Spin conditions in density-matrix bounds: Se₂ at 3.7 Å, (12e, 8o)

The bond is stretched from 2.17 to 3.7 Å. H is the Coulomb Hamiltonian of 12 electrons in the 8 natural orbitals of a CASSCF/cc-pVDZ solution, averaged equally over ³B₁g and ¹Au, with 28 inner orbitals (7 ag, 1 b₁g, 3 b₂g, 3 b₃g, 1 au, 7 b₁u, 3 b₂u, 3 b₃u) kept full. This finite model is defined by its integrals in double precision, and its lower bounds say nothing about the continuum.

Orbitals (D2h labels; main atomic weights):
1 (ag), 2 (b₁u): mainly s (σ); Se 4s 100%
3 (b₂u), 4 (b₃u): π; Se 4p 100%
5 (b₂g), 6 (b₃g): π*; Se 4p 100%
7 (ag): σ; Se 4p 100%
8 (b₁u): σ*; Se 4p 100%

The determinant Φ with occupations |22221120⟩ and unpaired spins up lies at −4799.3823 hartree. E is H's lowest triplet eigenvalue, in millihartree (mEh) from there, and −E will be called the correlation energy. How much does each way of imposing the spin tighten the lower bound, and can the bounds order the triplet and the singlet of this H?

Energy bounds are rounded outwards (lower ones down, upper ones up), unless marked ≈. The gaps and percentages that follow come from the printed numbers.

⟨H⟩ is linear in the one- and two-electron density matrices (the moments), so its minimum under conditions that every state obeys is a lower bound, here certified in interval arithmetic. The minimizing moments are called the optimum. With annihilators a, occupations n = a†a and their total N, ⟨B†B⟩ ≥ 0 for any linear combination B of monomials aa (D), a†a† (Q) or a†a (G). For aaa (T1) or a†aa (T2), the three-electron terms cancel in ⟨B†B + BB†⟩ ≥ 0. T2′ is ⟨B†B + CC†⟩ ≥ 0, where C is of type a†aa and B adds single annihilators to it.

Full CI (48 ³B₁g functions) gives a state Ψ with the leading weights |22221120⟩ 0.263, |22212111⟩ 0.186, |22121211⟩ 0.186, |22112220⟩ 0.176, |22221102⟩ 0.097, |22112202⟩ 0.091 and occupations 2.000, 1.999, 1.546, 1.546, 1.454, 1.454, 1.252, 0.749. With such a weight, Φ may lie well above the Hartree–Fock determinant, which would make relative gaps look smaller. Another triplet lies only about 0.92 mEh higher, so an optimum may resemble a mixture of states more than Ψ. Ψ proves E ≤ −206.169 and is numerically exact, so a lower bound's gap to that is its own slack. The lowest singlet (¹Au, led by |22212120⟩ 0.276, |22121220⟩ 0.276) is at most −207.824 and the lowest quintet (⁵B₂g, led by |22121121⟩ 0.667, |22112112⟩ 0.333) is at most −205.1.

With only ⟨X(N − 12)⟩ = 0, for X = 1 or a†a, every spin is admitted, so the singlet caps the bound at −207.824. ⟨X(S_z − 1)⟩ = 0 admits every S ≥ 1. ⟨S²⟩ = 2 on spin-averaged moments admits mixtures, such as 2/3 singlet and 1/3 quintet (2/3×0 + 1/3×6 = 2). Those trial states give 2/3×(−207.824) + 1/3×(−205.1) ≈ −206.9, which is below E and caps that bound. One can also fix ⟨S²⟩ together with any S_z of the triplet. In the top component, S_z = 1, which is Ψ's and has 7 ↑ and 5 ↓ electrons, ⟨S₋S₊⟩ = 2 − 1×2 = 0, so ⟨XS₊⟩ = 0 as well.

Lower bounds on E, with gaps over the correlation energy:
imposed | moments | DQG | DQG+T1 | DQG+T1+T2′ | seconds | ⟨S²⟩ at DQG
no spin | 202 | −214.99 (4.3%) | −214.51 (4.0%) | −210.81 (2.3%) | 0.3/0.5/2.1 | 3.18
S², averaged | 202 | −214.69 (4.1%) | −214.26 (3.9%) | −210.71 (2.2%) | 0.3/0.5/1.8 | 2.00
S_z = 1 alone | 480 | −212.16 (2.9%) | −210.40 (2.1%) | −208.34 (1.1%) | 0.7/1.3/7.3 | 4.09
S², S_z = 0 | 480 | −214.65 (4.1%) | −214.21 (3.9%) | −210.66 (2.2%) | 0.7/1.3/5.8 | 2.00
S², S_z = 1, S₊ | 480 | −208.90 (1.3%) | −208.111 (0.94%) | −206.583 (0.20%) | 0.7/1.3/7.6 | 2.00

The top component closes 68% of the averaged DQG gap.

With S_z = 1 alone, the DQG optimum breaks ⟨XS₊⟩ = 0 for X = a†₈↓a₈↑.
term of XS₊ | Ψ | that optimum
a†₁↑a†₈↓a₈↑a₁↓ | 0.000 | 0.000
a†₂↑a†₈↓a₈↑a₂↓ | 0.000 | 0.000
a†₃↑a†₈↓a₈↑a₃↓ | 0.005 | 0.086
a†₄↑a†₈↓a₈↑a₄↓ | 0.005 | 0.086
a†₅↑a†₈↓a₈↑a₅↓ | −0.005 | 0.111
a†₆↑a†₈↓a₈↑a₆↓ | −0.005 | 0.111
a†₇↑a†₈↓a₈↑a₇↓ | −0.001 | 0.000
n₈↓ − n₈↑n₈↓ | 0.001 | 0.148
sum | 0.000 | 0.542

Even in the top component, the DQG optimum violates T1, for example on orbitals 7 [σ] and 8 [σ*]. For B = a₈↓a₇↓a₇↑ (braces are anticommutators), {B†, B} = n₇↑n₇↓n₈↓ + (1−n₇↑)(1−n₇↓)(1−n₈↓) = 1 − n₇↑ − n₇↓ − n₈↓ + n₇↑n₇↓ + n₇↑n₈↓ + n₇↓n₈↓ has the mean 0.001 in Ψ, but −0.023 in that optimum. Alone, this inequality gives E ≥ −208.78, closing 4.4% of the gap.

There too, the DQG optimum violates T2, for example on orbitals 3, 4 [π], 5, 6 [π*], 7 [σ] and 8 [σ*]. Take B₁ = a†₇↓a₆↓a₅↓, B₂ = a†₇↑a₄↓a₃↑ and B₃ = a†₈↓a₆↓a₄↓, with {B₁†, B₂} = 0.
rounded mean of | Ψ | DQG
{B₁†, B₁} = n₅↓n₆↓(1−n₇↓) + (1−n₅↓)(1−n₆↓)n₇↓ = n₇↓ + n₅↓n₆↓ − n₅↓n₇↓ − n₆↓n₇↓ | 0.538 | 0.524
{B₂†, B₂} = n₃↑n₄↓(1−n₇↑) + (1−n₃↑)(1−n₄↓)n₇↑ | 0.097 | 0.145
{B₃†, B₃} = n₄↓n₆↓(1−n₈↓) + (1−n₄↓)(1−n₆↓)n₈↓ | 0.187 | 0.114
{B₁†, B₃} = −[n₆↓ + (1−n₆↓)]a†₅↓a†₈↓a₇↓a₄↓ = −a†₅↓a†₈↓a₇↓a₄↓ | 0.015 | 0.238
{B₂†, B₃} = [n₄↓ + (1−n₄↓)]a†₃↑a†₈↓a₇↑a₆↓ = a†₃↑a†₈↓a₇↑a₆↓ | 0.095 | 0.102
For B = B₁ + B₂ − 2B₃, the last column gives ⟨B†B + BB†⟩ = 0.524 + 0.145 + 4×0.114 − 4×0.238 − 4×0.102 = −0.235, against 0.943 in Ψ. Alone, this 3×3 block gives E ≥ −208.86, closing 1.5% of the gap.

With averaged moments, the DQG optimum violates T1, for example on orbitals 7 [σ] and 8 [σ*]. For B = a₈↓a₈↑a₇↑, {B†, B} = n₇↑n₈↑n₈↓ + (1−n₇↑)(1−n₈↑)(1−n₈↓) = 1 − n₇↑ − n₈↑ − n₈↓ + n₇↑n₈↑ + n₇↑n₈↓ + n₈↑n₈↓ has the mean 0.001 in the averaged Ψ, but −0.059 in that optimum.

The singlet is bounded with averaged moments and ⟨S²⟩ = 0. With the top component's bounds and the two trial energies, that encloses its height above the triplet.
conditions | singlet ≥ | at least | at most
DQG | −211.02 | −211.02 − (−206.169) = −4.851 | −207.824 − (−208.90) = 1.076
DQG+T1 | −210.48 | −210.48 − (−206.169) = −4.311 | −207.824 − (−208.111) = 0.287
DQG+T1+T2′ | −208.833 | −208.833 − (−206.169) = −2.664 | −207.824 − (−206.583) = −1.241
DQG+T1+T2′ proves that the singlet is the lower of the two in these orbitals, and the last rung pins the splitting to a width of 1.423, or 86% of the trial energies' difference.